An electron in a layer with a Coulomb-like wall potential and an electric field: hypervirial bounds

In effective atomic units, H = −½ d²/dz² − 1/z + 5z acts in the 1D continuum region 0 < z < 1, with ψ = 0 on both walls. The electric force is 5, towards the left wall. Use moments of the density to locate E, the second level, and its force on the wall at z = R = 1, meaning −∂E/∂R at fixed potential.

Bounds, including intermediate ones, are rounded outwards (lower ones down, upper ones up). Gaps come from the printed numbers.

With z = x and e = 2E, u = ψ obeys −u″ + Qu = eu, where Q = −2/x + 10x. Let ∫u² dx = 1 and w = u′(1)². For g(0) = 0, the commutator with g∂ + ∂g gives ⟨Dg⟩ = g(1)w, where Dg = ½g‴ + 2(e − Q)g′ − Q′g. So
  g = x: w = 2e + 2⟨1/x⟩ − 30⟨x⟩
  g = x²: w = 4e⟨x⟩ + 6 − 50⟨x²⟩
  g = x³: w = 6e⟨x²⟩ + 3 + 10⟨x⟩ − 70⟨x³⟩
  g = x⁴: w = 8e⟨x³⟩ + 12⟨x⟩ + 14⟨x²⟩ − 90⟨x⁴⟩
  g = x⁵: w = 10e⟨x⁴⟩ + 30⟨x²⟩ + 18⟨x³⟩ − 110⟨x⁵⟩
  g = x⁶: w = 12e⟨x⁵⟩ + 60⟨x³⟩ + 22⟨x⁴⟩ − 130⟨x⁶⟩
  g = x⁷: w = 14e⟨x⁶⟩ + 105⟨x⁴⟩ + 26⟨x⁵⟩ − 150⟨x⁷⟩
If Dg > 0 inside and g(1) ≤ 0, the two sides have opposite signs, so no level has that e. Dg is linear in e, so checking two energies excludes all between. The windows below are placed knowing the levels, from local-energy bounds.

g = x − 31x² + 149x³ − 266x⁴ + 203x⁵ − 56x⁶ has g(1) = 0 and
  x·Dg = e(2x − 124x² + 894x³ − 2128x⁴ + 2030x⁵ − 672x⁶) + 2 + 261x − 1732x² + 3916x³ − 10136x⁴ + 22708x⁵ − 22330x⁶ + 7280x⁷.
At e = 17 that is 2 + 295x − 3840x² + 19114x³ − 46312x⁴ + 57218x⁵ − 33754x⁶ + 7280x⁷, which stays above 1 on 0 < x < 1, coming closest near x = 0.56.
At e = 22 that is 2 + 305x − 4460x² + 23584x³ − 56952x⁴ + 67368x⁵ − 37114x⁶ + 7280x⁷, which stays above 0.44 on 0 < x < 1, coming closest near x = 0.67.
This excludes 17 ≤ e ≤ 22.

g = 12x − 62x² − 459x³ + 2729x⁴ − 4916x⁵ + 3714x⁶ − 1018x⁷ has g(1) = 0 and
  x·Dg = e(24x − 248x² − 2754x³ + 21832x⁴ − 49160x⁵ + 44568x⁶ − 14252x⁷) + 24 − 1749x + 27798x² − 106174x³ + 166482x⁴ − 270792x⁵ + 514292x⁶ − 482820x⁷ + 152700x⁸.
At e = 25 that is 24 − 1149x + 21598x² − 175024x³ + 712282x⁴ − 1499792x⁵ + 1628492x⁶ − 839120x⁷ + 152700x⁸, which stays above 2.6 on 0 < x < 1, coming closest near x = 0.05.
At e = 27 that is 24 − 1101x + 21102x² − 180532x³ + 755946x⁴ − 1598112x⁵ + 1717628x⁶ − 867624x⁷ + 152700x⁸, which stays above 0.94 on 0 < x < 1, coming closest near x = 0.20.
This excludes 25 ≤ e ≤ 27.

Local-energy bounds show that the second level is the only one between e = 27 and 62, with the next Δ ≈ 48.6 higher. For each degree of g, linear programs extend chains of excluded windows inwards from those two values until the steps become small, each aimed part of the way to the known level and checked exactly. On what is left, any g with g(1) = 1 puts w between the extremes of Dg.
degree | new windows | e ≥ | e ≤ | gap/Δ | w ≥ | w ≤ | seconds
4 | 0 | 27 | 62 | 0.72 | – | – | 0.05
6 | 0 | 27 | 62 | 0.72 | – | – | 0.07
8 | 3 | 33 | 62 | 0.60 | – | – | 0.1
10 | 13 | 37.1 | 46.6 | 0.20 | 65 | 87 | 0.5
12 | 14 | 38.1 | 40.3 | 0.045 | 67.2 | 72.6 | 0.6
14 | 13 | 38.1 | 39.2 | 0.023 | 67.3 | 69.9 | 0.7
16 | 11 | 38.16 | 38.86 | 0.014 | 67.3 | 69.1 | 0.8
The best of these give 19.08 ≤ E ≤ 19.43, and the force w/(2R³) = w/2 lies between 33.65 and 34.55.

The eigenfunction has e ≈ 38.21, ⟨1/x⟩ ≈ 3.191, ⟨x⟩ ≈ 0.5108 and ⟨x²⟩ ≈ 0.3317 (uncertified), so the first relation reads w ≈ 76.42 + 6.38 − 15.32 ≈ 67.5.